Choosing moments to bound the energy of biphenylene in the Pariser–Parr–Pople model

The molecule is C₁₂H₈, with the SMILES C1=CC=C2C(=C1)C1=CC=CC=C21. Its 12 carbons, numbered in that order, have one π orbital each, and the 14 bonds are 1–2–3–4–5–6, 7–8–9–10–11–12, 1–6, 4–12, 5–7 and 7–12. The Hamiltonian is H = −t Σ hᵢⱼ + U Σ nᵢ↑nᵢ↓ + Σ Vᵢⱼ(nᵢ − 1)(nⱼ − 1), where hᵢⱼ = Σσ (c†ᵢσ cⱼσ + h.c.) hops along a bond. Here t = 2.4 eV and U = 8 eV. The geometry is idealized as flat, with bonds of 1.4 Å and regular rings. The last sum has each pair of atoms once. At r Å apart, Vᵢⱼ is the screened form U/(2√(1 + 0.6117r²)) rounded to 0.01 eV, which at the shortest distances gives 2.70 eV at 1.40 Å, 2.17 eV at 1.98 Å and 1.87 eV at 2.42 Å.

E₀ is the lowest energy of this finite lattice model with 12 π electrons. Which of nine families of constraints raise a lower bound on it most?

Bounds are rounded outwards (lower ones down, upper ones up). Unless stated otherwise, gaps and percentages come from the printed numbers.

The Hückel levels are ±6.0770, ±4.3247, ±3.2335, ±2.9928, ±2.1105 and ±1.0681 eV, so 12 free electrons close a shell below a gap of 2.1362 eV, at a total of −39.61 eV. With the interaction, the best determinant found, which breaks spin symmetry with |n↑ − n↓| up to 0.35, gives E₀ ≤ −23.340 eV, and a Lanczos vector of spin 0 over 853,776 determinants gives E₀ ≤ −25.713 eV. Their difference, 2.373 eV, serves as the correlation energy.

A ground state makes the matrix ⟨A†B⟩ positive semidefinite for A, B in any list of operators, and has ⟨A†(Σnᵢ − 12)⟩ = 0, so the least ⟨H⟩ under these conditions is a lower bound. The first list has 1, cᵢσ, nᵢ, nᵢ↑nᵢ↓, cᵢ↑cᵢ↓, the spins Sᵢ and their adjoints. Averaging over spin rotations, particle–hole conjugation and the four permutations of the atoms that preserve H leaves 99 unknown moments, and the bound is −39.614 eV, which up to rounding is no better than dropping the interaction. No state has the optimal moments found. They make atom 1 empty, single and double with probabilities p₀ = 0.000, p₁ = 1.000 and p₂ = 0.000, for which Cauchy–Schwarz limits √(⟨h₁₂⟩² + ⟨h₁₆⟩²) to √(8p₁)(√p₀ + √p₂) = 0.00, yet they have √(1.381² + 1.242²) = 1.86.

At atom 4 the equations of motion are
  [c₄↑, H] = −2.4c₃↑ − 2.4c₅↑ − 2.4c₁₂↑ + 8n₄↓c₄↑ + φc₄↑,
  [n₄↓c₄↑, H] = 8n₄↓c₄↑ + φn₄↓c₄↑ − 2.4(n₄↓c₃↑ − S⁻₄c₃↓ + c†₃↓c₄↑c₄↓) − 2.4(n₄↓c₅↑ − S⁻₄c₅↓ + c†₅↓c₄↑c₄↓) − 2.4(n₄↓c₁₂↑ − S⁻₄c₁₂↓ + c†₁₂↓c₄↑c₄↓),
where φ = 2.7(n₃ − 1) + 2.7(n₅ − 1) + 2.7(n₁₂ − 1) + 2.17(n₇ − 1) + … is the potential of the other atoms.
They suggest some of these nine candidates, each taken together with adjoints, spin-rotated images and i ↔ j:
- Hubbard operators: nᵢ↓cᵢ↑ on the 12 atoms
- bond hops: c†ᵢσ cⱼσ′ on the 14 bonds
- spin-dressed electrons: Sᶻᵢcⱼ↑ + S⁻ᵢcⱼ↓ on the 14 bonds
- pair-dressed holes: c†ⱼ↓cᵢ↑cᵢ↓ on the 14 bonds
- spin-3/2 operators: S⁺ᵢcⱼ↓ on the 14 bonds
- spin twists: Sᵢ×Sⱼ on the 14 bonds
- distant spin dressings: Sᶻᵢcₖ↑ + S⁻ᵢcₖ↓ on the 18 pairs i, k two bonds apart
- distant pair dressings: c†ₖ↓cᵢ↑cᵢ↓ on the 18 pairs i, k two bonds apart
- two-site density matrices: ρ ⪰ 0 on the 14 bonds

Each round tries every candidate left. The table gives the share of the remaining gap that it closes, and the best is kept. A row ends when its family is kept. We stop after six rounds. Figures for sets whose bounds aren't printed use unrounded values.

candidate | round 1 | round 2 | round 3 | round 4 | round 5 | round 6
Hubbard operators | 78%
bond hops | 74% | 35%
spin-dressed electrons | 0% | 21% | 38%
pair-dressed holes | 39% | 3% | 17% | 15%
spin-3/2 operators | 0% | 0% | 0% | 0.1% | 1% | 0%
spin twists | 0% | 0% | <0.1% | 1% | 1% | 0.2%
distant spin dressings | 0% | 11% | 19% | 12% | 20%
distant pair dressings | 0% | 12% | 6% | 6% | 16% | 15%
two-site density matrices | 24% | <0.1% | 1% | 7% | 0% | <0.1%

round | added | moments | largest block | seconds for the kept set | E₀ ≥ | gap/correlation energy
1 | Hubbard operators | 126 | 6 | 0.08 | −28.729 | 127%
2 | bond hops | 270 | 9 | 0.3 | −27.661 | 82%
3 | spin-dressed electrons | 381 | 13 | 0.3 | −26.929 | 51%
4 | pair-dressed holes | 563 | 20 | 0.4 | −26.751 | 44%
5 | distant spin dressings | 911 | 29 | 1.5 | −26.548 | 35%
6 | distant pair dressings | 1371 | 38 | 3.4 | −26.423 | 30%

The spin-dressed electrons work together with the Hubbard operators: they raise the bound by under 0.001 eV in round 1, but by 0.619 eV in round 2. Once the Hubbard operators are in, the gain from bond hops falls from 10.260 eV to 1.068 eV. Leaving one family out of the final set multiplies its gap by 2.3 (Hubbard operators), 2.5 (bond hops), 1.69 (spin-dressed electrons), 1.46 (pair-dressed holes), 1.23 (distant spin dressings) and 1.18 (distant pair dressings).

Here are some uncertified moments of the optima found, beside the symmetry-averaged trial state's. Some spin correlations are left out.

moment | round 1 | round 2 | round 6 | trial state
⟨n₁↑n₁↓⟩ | 0.151 | 0.142 | 0.161 | 0.170
⟨n₃↑n₃↓⟩ | 0.152 | 0.145 | 0.163 | 0.171
⟨n₄↑n₄↓⟩ | 0.153 | 0.147 | 0.173 | 0.176
⟨h₁₂⟩ | 1.243 | 1.213 | 1.253 | 1.290
⟨h₁₆⟩ | 1.203 | 1.188 | 1.155 | 1.154
⟨h₃₄⟩ | 1.226 | 1.202 | 1.247 | 1.284
⟨h₄₅⟩ | 0.967 | 0.955 | 1.005 | 1.043
⟨h₄,₁₂⟩ | 0.668 | 0.698 | 0.610 | 0.491
⟨S₁·S₂⟩ | – | – | −0.284 | −0.278
⟨S₁·S₆⟩ | – | – | −0.241 | −0.222
⟨S₃·S₄⟩ | – | – | −0.271 | −0.272
⟨S₄·S₅⟩ | – | – | −0.170 | −0.185

The mean occupations per one-electron orbital, each rounded on its own, are:

level | round 1 | round 2 | round 6 | trial state
−6.0770 | 1.984 | 1.980 | 1.962 | 1.962
−4.3247 | 1.965 | 1.958 | 1.945 | 1.946
−3.2335 | 1.942 | 1.929 | 1.932 | 1.923
−2.9928 | 1.933 | 1.920 | 1.927 | 1.920
−2.1105 | 1.872 | 1.851 | 1.874 | 1.897
−1.0681 | 1.687 | 1.656 | 1.792 | 1.850
1.0681 | 0.313 | 0.344 | 0.208 | 0.150
2.1105 | 0.128 | 0.149 | 0.126 | 0.103
2.9928 | 0.067 | 0.080 | 0.073 | 0.080
3.2335 | 0.058 | 0.071 | 0.068 | 0.076
4.3247 | 0.035 | 0.042 | 0.055 | 0.054
6.0770 | 0.017 | 0.020 | 0.038 | 0.038

With the multipliers checked in interval arithmetic, the families kept give −26.423 ≤ E₀ ≤ −25.713 eV. For the plain Hubbard model on the same graph, in units of t, here is the bracket with the first list and Hubbard operators, and the share of it that one more family closes.

model | Hubbard, U = 1t | Hubbard, U = 2t | Hubbard, U = 4t
E₀ ≤ | −13.703 | −11.307 | −7.782
E₀ ≥ | −13.861 | −11.826 | −8.972
bond hops | 0% | 0% | 0%
spin-dressed electrons | 51% | 54% | 51%
pair-dressed holes | 9% | 8% | 6%
spin-3/2 operators | 0% | 0% | 0%
spin twists | 0% | 0% | 0%
distant spin dressings | 32% | 29% | 24%
distant pair dressings | 9% | 6% | 3%
two-site density matrices | 0% | 0% | 0%